He⁺ in a hard sphere with a square-planar field

In atomic units and without spin, H = ½p² − 2/r + 20(x⁴ − 6x²y² + y⁴) in the continuum ball r < 1, with ψ = 0 at its wall. Enclose E, the lowest level with L_z ≡ 1 mod 4 and odd parity in z. Levels are counted within that sector.

Bounds are rounded outwards (lower ones and floors down, upper ones up). Gaps come from the printed numbers.

Split off U = 20(x⁴ − 6x²y² + y⁴), which is at least −20 in the ball. The rest separates, and local energies bound its first levels:
level | orbital (m) | at least | with U = −20
1 | 3d (1) | 13.31 | −6.69
2 | 5g (−3) | 30.58 | 10.58
3 | 5g (1) | 30.58 | 10.58
4 | 4d (1) | 37.25 | 17.25
5 | 7i (−3) | 52.55 | 32.55

Try f = r²(1 − r)Y(2, 1), where Y(ℓ, m) are normalized spherical harmonics with Condon–Shortley signs.
  (x⁴ − 6x²y² + y⁴)Y(2, 1) = r⁴[−(8√42/231)Y(4, −3) + (4√30030/3003)Y(6, 5) + (4√182/1001)Y(6, −3)], and ⟨r⁴⟩ = 42/143.
With ⟨½p²⟩ = 18 and ⟨1/r⟩ = 3/2, E ≤ 18 − 3 ≤ 15.00, and the variance is 142.7. Temple's bound E ≥ ⟨H⟩ − variance/(ρ − ⟨H⟩) needs a floor ρ under level 2 but above ⟨H⟩, and 10.58 is too low.

To raise it, replace U by sU − 20(1 − s), so that every level rises with s. A floor ρ for one level then stays valid at larger s. There, each negative root of (H − ρ)v = μ(H − ρ)²v in a basis gives a floor ρ + 1/μ for one of the levels below (Lehmann). With 168 polynomials, and each s chosen beforehand from their Ritz values:
s | floor used | new floors, from level 1 | seconds, given the matrices
0.75 | 32.55 for level 5 | 8.24, 24.63, 26.33, 32.25 | 0.008
1 | 32.25 for level 4 | 13.19, 29.27, 31.54 | 0.007
With ρ = 29.27 as the floor for level 2, the single function f gives E ≥ 15.000 − 142.7/14.27 ≥ 5.0. Four orthogonal functions, each normalized, do better:
function | row of H | row of H² | coefficient
r²(1 − r)Y(2, 1) | 15.000, 7.237, −1.529, 1.623 | 367.665, 809.309, −99.393, 149.738 | 100
r²(1 − r)(r − 7/10)Y(2, 1) | 7.237, 44.524, −1.245, 1.566 | 809.309, 3697.472, −157.705, 249.626 | −23
r⁴(1 − r)Y(4, −3) | −1.529, −1.245, 36.400, 0 | −99.393, −157.705, 2215.451, −10.333 | 1
r⁶(1 − r)Y(6, 5) | 1.623, 1.566, 0, 65.571 | 149.738, 249.626, −10.333, 7409.482 | −1
That mixture has ⟨H⟩ ≈ 139863.873/10531 ≈ 13.281, ⟨H²⟩ ≈ 1888347.913/10531 ≈ 179.313 and variance 2.93, so 13.09 ≤ E ≤ 13.29.

Lehmann's lower bound is Temple's for the best mixture. Here it and Ritz's upper bound use polynomials in r, x, y and z that vanish at the wall, and Δ ≈ 16.1 is the distance to level 2.
degree | functions | Lehmann from 29.27 | Ritz | gap/Δ | seconds, given the matrices
3 | 1 | 5.0 | 15.1 | 0.63 | 0.003
4 | 2 | 13.07 | 13.33 | 0.016 | 0.003
5 | 5 | 13.08 | 13.26 | 0.011 | 0.003
6 | 8 | 13.143 | 13.235 | 0.0057 | 0.003
7 | 14 | 13.164 | 13.203 | 0.0024 | 0.003
9 | 30 | 13.19148 | 13.19226 | 4.8e-5 | 0.003
11 | 55 | 13.19184 | 13.19209 | 1.6e-5 | 0.004
13 | 91 | 13.1920517 | 13.1920557 | 2.5e-7 | 0.006
The first floor, 10.58, is below E itself.

The best function has ⟨x⁴ − 6x²y² + y⁴⟩ ≈ −0.0120 (f has 0), and its largest weights are 0.9945 on Y(2, 1), 0.0043 on Y(4, −3), 9.9e-4 on Y(6, 5), 6.4e-5 on Y(4, 1) and 5.9e-5 on Y(6, −3) (uncertified).

Scaling the applied field:
factor | steps in s | level 2's floor before | after | lower | upper
0.1 | 1 | 28.58 | 30.47 | 13.3088 | 13.3089
0.3 | 1 | 24.58 | 30.23 | 13.2995 | 13.2996
0.7 | 1 | 16.58 | 29.70 | 13.2526 | 13.2527
1 | 2 | 10.58 | 29.27 | 13.1920 | 13.1921
1.3 | 3 | 4.58 | 28.80 | 13.1084 | 13.1085